Replacing the long-range repulsion in a C₁₂H₁₂ non-Kekulé diradical with one hexagon by a short-range lower bound

The molecule is C₁₂H₁₂, with the SMILES [CH2]C(=C)C(=C)c1cccc([CH2])c1. Its 12 carbons, numbered in that order, have one π orbital each, and the 12 bonds are 1–2–3, 4–5, 6–7–8–9–10–11, 2–4, 4–6, 6–12 and 10–12. The Hamiltonian is H = −t Σ hᵢⱼ + U Σ nᵢ↑nᵢ↓ + Σ Vᵢⱼ(nᵢ − 1)(nⱼ − 1), where hᵢⱼ = Σσ (c†ᵢσ cⱼσ + h.c.) hops along a bond. Here t = 2.4 eV and U = 11.13 eV. The geometry is idealized as flat, with bonds of 1.4 Å, regular rings, radial bonds from the rings and 120° angles in the chains; 1–2–4–5 and 2–4–6–12 are trans. The last sum has each pair of atoms once. At r Å apart, Vᵢⱼ is the Mataga–Nishimoto form U/(1 + Ur/14.4) rounded to 0.01 eV, which at the shortest distances gives 5.35 eV at 1.40 Å, 3.87 eV at 2.425 Å and 3.52 eV at 2.80 Å.

E₀ is the lowest energy of this finite Pariser–Parr–Pople model with 12 π electrons. How much of the repulsion can a short-range model keep, while staying below it as an operator?

Bounds are rounded outwards (lower ones down, upper ones up), and the uniform repulsion W is rounded down. Errors come from the printed numbers.

Up to one-body terms the repulsion is ½Σᵢⱼ Vᵢⱼnᵢnⱼ, with Vᵢᵢ = U. Some of its rows are:
atom 1: 11.13, 5.35, 3.87, 3.87, 2.88, 3.52, 3.87, 2.88, 2.34, 2.27, 1.87, 2.62
atom 2: 5.35, 11.13, 5.35, 5.35, 3.87, 3.87, 3.52, 2.62, 2.27, 2.34, 1.95, 2.88
atom 3: 3.87, 5.35, 11.13, 3.87, 3.52, 2.88, 2.62, 2.09, 1.87, 1.95, 1.68, 2.34
atom 4: 3.87, 5.35, 3.87, 11.13, 5.35, 5.35, 3.87, 2.88, 2.62, 2.88, 2.34, 3.87
atom 5: 2.88, 3.87, 3.52, 5.35, 11.13, 3.87, 2.88, 2.34, 2.27, 2.62, 2.27, 3.52
atom 6: 3.52, 3.87, 2.88, 5.35, 3.87, 11.13, 5.35, 3.87, 3.52, 3.87, 2.88, 5.35

Put xᵢ = nᵢ − 1, so that Σxᵢ = 0; all eigenvalues below are on such neutral vectors. If V − W is positive semidefinite on them, dropping ½x·(V − W)x can only lower the energy. This is Onsager's argument, and it leaves the repulsion W and a one-body potential. The simpler model's ground state, tried in the full H, also gives an upper bound. A uniform on-site W can be as large as V's least eigenvalue, 4.494 eV, whose charge pattern is (0.06, −0.28, 0.09, 0.44, −0.18, −0.51, 0.31, −0.24, 0.23, −0.31, 0.06, 0.34). With W = 4.49 eV, the dropped term's mean in H's numerical ground state is spread over V's eigenvectors as follows.

eigenvalue v | ⟨x²⟩ along it | ½(v − 4.49)⟨x²⟩
4.494 | 0.5862 | 0.001
4.726 | 0.5213 | 0.062
5.131 | 0.4522 | 0.145
5.291 | 0.4597 | 0.184
6.061 | 0.4101 | 0.322
6.536 | 0.2462 | 0.252
6.962 | 0.1961 | 0.242
7.923 | 0.1898 | 0.326
9.912 | 0.1097 | 0.297
10.640 | 0.1392 | 0.428
16.676 | 0.0378 | 0.230

A small semidefinite program then chooses, for each of three ranges, a W that is positive semidefinite on neutral vectors and makes that mean nearly least, and V − W ⪰ 0 is checked exactly after rounding. The longest-ranged W is not shown. The table has each entry where some W isn't 0.

atom or pair | V | W on-site | W up to one bond
1 | 11.13 | 6.44 | 6.18
2 | 11.13 | 3.98 | 6.02
3 | 11.13 | 6.37 | 7.06
4 | 11.13 | 4.24 | 6.04
5 | 11.13 | 5.65 | 6.64
6 | 11.13 | 3.87 | 5.77
7 | 11.13 | 4.83 | 5.95
8 | 11.13 | 4.33 | 6.78
9 | 11.13 | 5.34 | 6.52
10 | 11.13 | 3.58 | 6.14
11 | 11.13 | 7.27 | 6.79
12 | 11.13 | 5.24 | 6.41
1–2 | 5.35 | 0 | 0.73
2–3 | 5.35 | 0 | 0.99
2–4 | 5.35 | 0 | 0.75
4–5 | 5.35 | 0 | 0.84
4–6 | 5.35 | 0 | 0.68
6–7 | 5.35 | 0 | 0.69
6–12 | 5.35 | 0 | 0.86
7–8 | 5.35 | 0 | 1.02
8–9 | 5.35 | 0 | 1.25
9–10 | 5.35 | 0 | 0.88
10–11 | 5.35 | 0 | 1.00
10–12 | 5.35 | 0 | 0.97

Each interacting model's energy is certified by Barta's inequality in Lieb's cone of spin-reflection-positive states, in about 5.4 s. The best determinant found, with Sᶻ = 1, gives −18.967 eV, which is 2.040 eV above the last row's upper bound. Errors are measured from that bound, as shares of this correlation energy.

W | largest eigenvalue of V − W | dropped term's mean in H's state | Σ⟨nᵢ↑nᵢ↓⟩ in the simpler model | E₀ ≥ | E₀ ≤ | lower bound's error
none (Hartree) | 16.68 | 10.007 | degenerate | −34.411 | – | 657%
uniform on-site | 12.19 | 2.489 | 1.95 | −23.816 | −20.635 | 138%
on-site | 11.62 | 1.931 | 1.86 | −23.161 | −20.751 | 106%
up to one bond | 8.62 | 0.816 | 1.76 | −21.871 | −20.954 | 42%
up to two bonds | 5.32 | 0.424 | 1.72 | −21.453 | −20.982 | 22%
all of V | 0.00 | 0.000 | 1.67 | −21.008 | −21.007 | –

Cutting V off in the fluctuations x, while keeping the one-body potential, isn't safe. Taking U alone or U and the bonds' Vᵢⱼ as W leaves least eigenvalues of −6.64 and −8.84 eV in V − W, and gives energies of about −14.364 and −21.225 eV, the first of which is above E₀.